Two strictly correlated electrons in a double dot

In continuous three-dimensional space, the density ρ is a sum of normalized Gaussians ∝ exp(−a|r − R|²) with centres R on the z axis: weight 1.25 with a = 1 at z = 0 and weight 0.75 with a = 4 at z = 4. At distance d the two electrons repel with 1/d. V is the least mean repulsion of any plan, a joint distribution of their positions with density ρ.

Bounds on V are rounded outwards (lower ones down, upper ones up). Percentages come from the printed numbers.

Let s be the distance from the z axis. Each electron has ⟨z⟩ = 1.5, a variance of 4.11 in z, and ⟨s²⟩ = 0.719. The mean d² is at most 4(4.11 + 0.719), which would need a fixed centre of mass. As 1/d is falling and convex in d², V ≥ 0.2275, which misses by 11% of V (in percentages, the best upper bound below stands for V). Independent electrons would repel by 0.653 (uncertified).

Putting them on opposite sides of the axis keeps ρ and maximizes d² = (z − z′)² + (s + s′)², which leaves a transport problem in the half-plane of (z, s). On a mesh, a plan that pairs cells gives an upper bound. A bilinear Kantorovich potential with u(r) + u(r′) ≤ 1/d everywhere gives V ≥ ∫ρu. Both allow for the curvature of 1/d, at most 2/d³, inside the cells, and for the density beyond the mesh.
cells | V ≥ | V ≤ | gap/V | time
18×6 | 0.2360 | 0.2583 | 8.7% | 0.2 s
30×10 | 0.2511 | 0.2565 | 2.1% | 0.3 s
48×16 | 0.25417 | 0.25582 | 0.65% | 2 s
72×24 | 0.25496 | 0.25561 | 0.25% | 13 s
108×36 | 0.255233 | 0.255506 | 0.11% | 170 s

Moving the dots, with their shapes fixed (72×24 cells):
centres | V ≥ | V ≤
0, 1 | 0.4849 | 0.4868
0, 2 | 0.3782 | 0.3794
0, 6 | 0.2000 | 0.2007

The rest is uncertified, from the finest mesh. For an electron at a given z, the table has the density per unit length, the mean number to its left, its partner's mean position and distance, u on and off the axis, and half the Hartree potential on the axis, which an independent partner would give. Only the potentials' slopes are comparable.
z | per length | number to the left | partner's z | distance | u, s = 0 | u, s = 0.7 | ½v_H
−1 | 0.26 | 0.10 | 2.6 | 4.0 | 0.155 | 0.151 | 0.60
−0.5 | 0.55 | 0.30 | 3.2 | 4.1 | 0.180 | 0.175 | 0.73
0 | 0.71 | 0.62 | 3.3 | 4.0 | 0.206 | 0.201 | 0.80
0.5 | 0.55 | 0.95 | 2.8 | 3.7 | 0.235 | 0.228 | 0.76
1 | 0.26 | 1.15 | −1.0 | 3.1 | 0.256 | 0.226 | 0.65
1.5 | 0.07 | 1.23 | −0.9 | 3.2 | 0.203 | 0.183 | 0.55
2 | 0.01 | 1.25 | −0.9 | 3.5 | 0.156 | 0.142 | 0.50
2.5 | 0.001 | 1.25 | −1.0 | 3.9 | 0.119 | 0.109 | 0.50
3 | 0.02 | 1.25 | −1.1 | 4.3 | 0.091 | 0.083 | 0.58
3.5 | 0.31 | 1.31 | −0.8 | 4.5 | 0.067 | 0.059 | 0.81
4 | 0.85 | 1.62 | −0.1 | 4.3 | 0.043 | 0.035 | 1.00
4.5 | 0.31 | 1.94 | 0.5 | 4.1 | 0.015 | 0.007 | 0.77

The plan has a correlation coefficient of −0.66 along the axis and −0.89 across it. Its mean d² is 16.3, against the limit of 19.3, and d has mean 4.00 and spread 0.55. With 1.25 electrons below z = 2, both lie on one side of it with probability 0.25; the least possible is 0.25, and independence gives 0.53.